Three-index conditions on a few orbitals: the tropyl radical (C₇H₇), (7e, 7o)

The model geometry is planar D7h, with these bond lengths in Å: C1–C2, C1–C7, C2–C3, C3–C4, C4–C5, C5–C6, C6–C7 1.40; C1–H1, C2–H2, C3–H3, C4–H4, C5–H5, C6–H6, C7–H7 1.08. H is the Coulomb Hamiltonian of 7 electrons in the 7 natural orbitals of a ²B₁ CASSCF/6-31G solution, with 21 inner orbitals (12 a₁, 9 b₂) kept full. This finite model is defined by its integrals in double precision, and its lower bounds say nothing about the continuum.

Orbitals (C2v labels; main atomic weights):
1 (b₁): π(C–C); C1/C3/C6 2p 42%, C2/C7 2p 29%
2 (b₁): π(C–C); C4/C5 2p 56%, C2/C7 2p 23%
3 (a₂): π(C2–C3, C6–C7); C3/C6 2p 52%, C2/C7 2p 41%
4 (b₁): mixed π; C3/C6 2p 48%, C1 2p 36%
5 (a₂): mixed π; C2/C7 2p 49%, C4/C5 2p 35%
6 (a₂): π*(C–C); C4/C5 2p 57%, C3/C6 2p 32%
7 (b₁): π*(C–C); C2/C7 2p 47%, C1 2p 27%

The determinant Φ with occupations |2221000⟩ and unpaired spins up lies at −268.9683 hartree. E is H's lowest doublet eigenvalue, in millihartree (mEh) from there, and −E will be called the correlation energy. On which orbitals must T1 and T2′ be imposed to mend the DQG lower bound?

Energy bounds are rounded outwards (lower ones down, upper ones up). The gaps and percentages that follow come from the printed numbers.

⟨H⟩ is linear in the one- and two-electron density matrices (the moments), so its minimum under conditions that every state obeys is a lower bound, here certified in interval arithmetic. The minimizing moments are called the optimum. With annihilators a, occupations n = a†a and their total N, ⟨B†B⟩ ≥ 0 for any linear combination B of monomials aa (D), a†a† (Q) or a†a (G). For aaa (T1) or a†aa (T2), the three-electron terms cancel in ⟨B†B + BB†⟩ ≥ 0. T2′ is ⟨B†B + CC†⟩ ≥ 0, where C is of type a†aa and B adds single annihilators to it. With S_z = S = 1/2, the sum rules are ⟨X(N↑ − 4)⟩ = ⟨X(N↓ − 3)⟩ = ⟨XS₊⟩ = 0 for X = 1 or a†a.

Full CI (392 ²B₁ functions) gives a state Ψ with the leading weights |2221000⟩ 0.808, |2211100⟩ 0.029, |2021200⟩ 0.014, |2201200⟩ 0.012, |2120200⟩ 0.011, |1221001⟩ 0.0094 and occupations 1.939, 1.881, 1.871, 0.980, 0.189, 0.070, 0.070. Another doublet lies only about 11 mEh higher, so an optimum may resemble a mixture of states more than Ψ. Ψ proves E ≤ −103.146 and is numerically exact, so a lower bound's gap to that is its own slack. DQG gives E ≥ −124.7 in 1 s, a gap of 21.554 mEh, or 21% of the correlation energy.

Restricted to k orbitals, T1 and T2′ are matrices with one row for each operator, or C(2k,3) + 2k C(2k,2) + 2k rows. The DQG optimum, with (uncertified) occupations 1.930, 1.838, 1.848, 0.776, 0.449, 0.080, 0.080, violates them by over 10⁻⁵ on 0 of the 21 pairs, 21 of the 35 triples and 34 of the 35 quadruples of orbitals. An eigenvalue is the least value of a condition's mean square over B with coefficients of norm 1. Each line below adds the conditions on one of the most violated sets to DQG, or on all sets of a size at once, as separate matrices.
orbitals | rows | lowest eigenvalue | E ≥ | DQG gap closed
{3,4,5} | 116 | −0.0069 | −124.7 | 0%
{1,2,4} | 116 | −0.0062 | −124.7 | 0%
{1,3,4} | 116 | −0.0052 | −124.7 | 0%
{2,3,4,5} | 288 | −0.023 | −124.1 | 2.8%
{1,2,4,7} | 288 | −0.013 | −123.6 | 5.1%
{3,4,5,7} | 288 | −0.011 | −124.5 | 0.9%
{3,4,5,6} | 288 | −0.010 | −124.6 | 0.5%
all pairs | 672 | – | −124.7 | 0%
all triples | 4060 | – | −124.5 | 0.9%

Now grow the best of those quadruples, 1, 2 [π(C–C)], 4 [mixed π] and 7 [π*(C–C)], by adding each time the orbital that exposes the lowest eigenvalue. The DQG optimum violates T1 on the set. Take B₁ = a₇↑a₄↑a₁↑ and B₂ = a₇↑a₄↑a₂↑ (braces are anticommutators).
rounded mean of | Ψ | DQG
{B₁†, B₁} = n₁↑n₄↑n₇↑ + (1−n₁↑)(1−n₄↑)(1−n₇↑) = 1 − n₁↑ − n₄↑ − n₇↑ + n₁↑n₄↑ + n₁↑n₇↑ + n₄↑n₇↑ | 0.017 | 0.003
{B₂†, B₂} = n₂↑n₄↑n₇↑ + (1−n₂↑)(1−n₄↑)(1−n₇↑) | 0.018 | 0.001
{B₁†, B₂} = [n₄↑n₇↑ − (1−n₄↑)(1−n₇↑)]a†₁↑a₂↑ = −(1 − n₄↑ − n₇↑)a†₁↑a₂↑ | −0.007 | −0.008
In the last column the cross term's size exceeds the Cauchy–Schwarz limit √(0.003×0.001) = 0.002. For B = B₁ + B₂, ⟨B†B + BB†⟩ = 0.003 + 0.001 − 2×0.008 = −0.012, against 0.021 in Ψ.
The DQG optimum violates T2′ on the set. Take B₁ = a†₂↓a₄↑a₁↑ and B₂ = a†₁↓a₄↑a₂↑.
rounded mean of | Ψ | DQG
{B₁†, B₁} = n₁↑(1−n₂↓)n₄↑ + (1−n₁↑)n₂↓(1−n₄↑) = n₂↓ − n₁↑n₂↓ + n₁↑n₄↑ − n₂↓n₄↑ | 0.040 | 0.033
{B₂†, B₂} = (1−n₁↓)n₂↑n₄↑ + n₁↓(1−n₂↑)(1−n₄↑) | 0.018 | 0.000
{B₁†, B₂} = −[n₄↑ + (1−n₄↑)]a†₁↑a†₁↓a₂↓a₂↑ = −a†₁↑a†₁↓a₂↓a₂↑ | −0.009 | −0.014
In the last column B₂ has a mean square of about zero, which by Cauchy–Schwarz leaves no room for such a cross term. For B = B₁ + 2B₂, ⟨B†B + BB†⟩ = 0.033 + 4×0.000 − 4×0.014 = −0.023, against 0.076 in Ψ. With 288 rows on {1,2,4,7} (1.4 s), E ≥ −123.6: 5.1% of the DQG gap is closed.

Adding orbital 3, 5 or 6 would expose an eigenvalue of −0.011, −0.0086 or −0.013, so 6 [π*(C–C)] is next. The previous optimum violates T1 on the enlarged set. Take B₁ = a₆↑a₄↓a₄↑, B₂ = a₆↑a₄↑a₂↓ and B₃ = a₆↑a₄↑a₁↓.
rounded mean of | Ψ | optimum
{B₁†, B₁} = n₄↑n₄↓n₆↑ + (1−n₄↑)(1−n₄↓)(1−n₆↑) = 1 − n₄↑ − n₄↓ − n₆↑ + n₄↑n₄↓ + n₄↑n₆↑ + n₄↓n₆↑ | 0.0260 | 0.2467
{B₂†, B₂} = n₂↓n₄↑n₆↑ + (1−n₂↓)(1−n₄↑)(1−n₆↑) | 0.0350 | 0.0508
{B₃†, B₃} = n₁↓n₄↑n₆↑ + (1−n₁↓)(1−n₄↑)(1−n₆↑) | 0.0258 | 0.0081
{B₁†, B₂} = −[n₄↑n₆↑ − (1−n₄↑)(1−n₆↑)]a†₄↓a₂↓ = (1 − n₄↑ − n₆↑)a†₄↓a₂↓ | 0.0031 | 0.0885
{B₁†, B₃} = −[n₄↑n₆↑ − (1−n₄↑)(1−n₆↑)]a†₄↓a₁↓ = (1 − n₄↑ − n₆↑)a†₄↓a₁↓ | −0.0008 | 0.0000
{B₂†, B₃} = [n₄↑n₆↑ − (1−n₄↑)(1−n₆↑)]a†₂↓a₁↓ = −(1 − n₄↑ − n₆↑)a†₂↓a₁↓ | 0.0138 | 0.0188
For B = B₁ − 2B₂ + 3B₃, the last column gives ⟨B†B + BB†⟩ = 0.2467 + 4×0.0508 + 9×0.0081 − 4×0.0885 + 6×0.0000 − 12×0.0188 = −0.0568, against 0.2154 in Ψ.
The previous optimum violates T2′ on the enlarged set. Take B₁ = a†₇↑a₆↑a₂↓ and B₂ = a†₇↑a₆↑a₁↓.
rounded mean of | Ψ | optimum
{B₁†, B₁} = n₂↓n₆↑(1−n₇↑) + (1−n₂↓)(1−n₆↑)n₇↑ = n₇↑ + n₂↓n₆↑ − n₂↓n₇↑ − n₆↑n₇↑ | 0.0404 | 0.0314
{B₂†, B₂} = n₁↓n₆↑(1−n₇↑) + (1−n₁↓)(1−n₆↑)n₇↑ | 0.0439 | 0.0256
{B₁†, B₂} = [n₆↑(1−n₇↑) − (1−n₆↑)n₇↑]a†₂↓a₁↓ = (n₆↑ − n₇↑)a†₂↓a₁↓ | 0.0243 | 0.0303
In the last column the cross term's size exceeds the Cauchy–Schwarz limit √(0.0314×0.0256) = 0.0284. For B = B₁ − B₂, ⟨B†B + BB†⟩ = 0.0314 + 0.0256 − 2×0.0303 = −0.0036, against 0.0357 in Ψ. With 580 rows on {1,2,4,6,7} (1.6 s), E ≥ −122.60: 9.7% of the DQG gap is closed.

Adding orbital 3 or 5 would expose an eigenvalue of −0.018 or −0.017, so 3 [π(C2–C3, C6–C7)] is next. The previous optimum violates T1 on the enlarged set. Take B₁ = a₇↑a₄↑a₁↑, B₂ = a₇↑a₄↑a₂↑ and B₃ = a₆↑a₄↑a₃↑.
rounded mean of | Ψ | optimum
{B₁†, B₁} = n₁↑n₄↑n₇↑ + (1−n₁↑)(1−n₄↑)(1−n₇↑) = 1 − n₁↑ − n₄↑ − n₇↑ + n₁↑n₄↑ + n₁↑n₇↑ + n₄↑n₇↑ | 0.0167 | 0.0089
{B₂†, B₂} = n₂↑n₄↑n₇↑ + (1−n₂↑)(1−n₄↑)(1−n₇↑) | 0.0180 | 0.0081
{B₃†, B₃} = n₃↑n₄↑n₆↑ + (1−n₃↑)(1−n₄↑)(1−n₆↑) | 0.0195 | 0.0079
{B₁†, B₂} = [n₄↑n₇↑ − (1−n₄↑)(1−n₇↑)]a†₁↑a₂↑ = −(1 − n₄↑ − n₇↑)a†₁↑a₂↑ | −0.0073 | −0.0084
{B₁†, B₃} = [n₄↑ + (1−n₄↑)]a†₁↑a†₇↑a₆↑a₃↑ = a†₁↑a†₇↑a₆↑a₃↑ | −0.0059 | −0.0077
{B₂†, B₃} = [n₄↑ + (1−n₄↑)]a†₂↑a†₇↑a₆↑a₃↑ = a†₂↑a†₇↑a₆↑a₃↑ | 0.0019 | −0.0010
For B = B₁ + B₂ + B₃, the last column gives ⟨B†B + BB†⟩ = 0.0089 + 0.0081 + 0.0079 − 2×0.0084 − 2×0.0077 − 2×0.0010 = −0.0093, against 0.0316 in Ψ.
The previous optimum violates T2′ on the enlarged set. Take B₁ = a†₁↓a₆↑a₄↑, B₂ = a†₃↓a₄↑a₁↑ and B₃ = a†₁↓a₄↑a₃↑.
rounded mean of | Ψ | optimum
{B₁†, B₁} = (1−n₁↓)n₄↑n₆↑ + n₁↓(1−n₄↑)(1−n₆↑) = n₁↓ − n₁↓n₄↑ − n₁↓n₆↑ + n₄↑n₆↑ | 0.0553 | 0.2921
{B₂†, B₂} = n₁↑(1−n₃↓)n₄↑ + (1−n₁↑)n₃↓(1−n₄↑) | 0.0410 | 0.0408
{B₃†, B₃} = (1−n₁↓)n₃↑n₄↑ + n₁↓(1−n₃↑)(1−n₄↑) | 0.0184 | 0.0053
{B₁†, B₂} = −[n₄↑ + (1−n₄↑)]a†₃↓a†₆↑a₁↓a₁↑ = −a†₃↓a†₆↑a₁↓a₁↑ | 0.0000 | 0.0013
{B₁†, B₃} = −[(1−n₁↓)n₄↑ − n₁↓(1−n₄↑)]a†₆↑a₃↑ = (n₁↓ − n₄↑)a†₆↑a₃↑ | −0.0004 | 0.0207
{B₂†, B₃} = −[n₄↑ + (1−n₄↑)]a†₁↑a†₁↓a₃↓a₃↑ = −a†₁↑a†₁↓a₃↓a₃↑ | −0.0084 | −0.0144
For B = B₁ − 3B₂ − 9B₃, the last column gives ⟨B†B + BB†⟩ = 0.2921 + 9×0.0408 + 81×0.0053 − 6×0.0013 − 18×0.0207 − 54×0.0144 = −0.0694, against 1.4683 in Ψ. With 1,024 rows on {1,2,3,4,6,7} (3.4 s), E ≥ −117.98: 31% of the DQG gap is closed.

Orbital 5 [mixed π] comes last. With 1,652 rows on {1,2,3,4,5,6,7} (12 s), E ≥ −104.151: 95% of the DQG gap is closed, and 1.005 mEh (0.97% of the correlation energy) is left.

Leaving one orbital out loses part of the full gain, from DQG to T1 and T2′ on all orbitals:
orbital | occupation in Ψ | E ≥ | share of the full gain lost
1 [π(C–C)] | 1.939 | −117.66 | 66%
2 [π(C–C)] | 1.881 | −118.41 | 69%
3 [π(C2–C3, C6–C7)] | 1.871 | −117.92 | 67%
4 [mixed π] | 0.980 | −118.11 | 68%
5 [mixed π] | 0.189 | −117.98 | 67%
6 [π*(C–C)] | 0.070 | −116.23 | 59%
7 [π*(C–C)] | 0.070 | −116.45 | 60%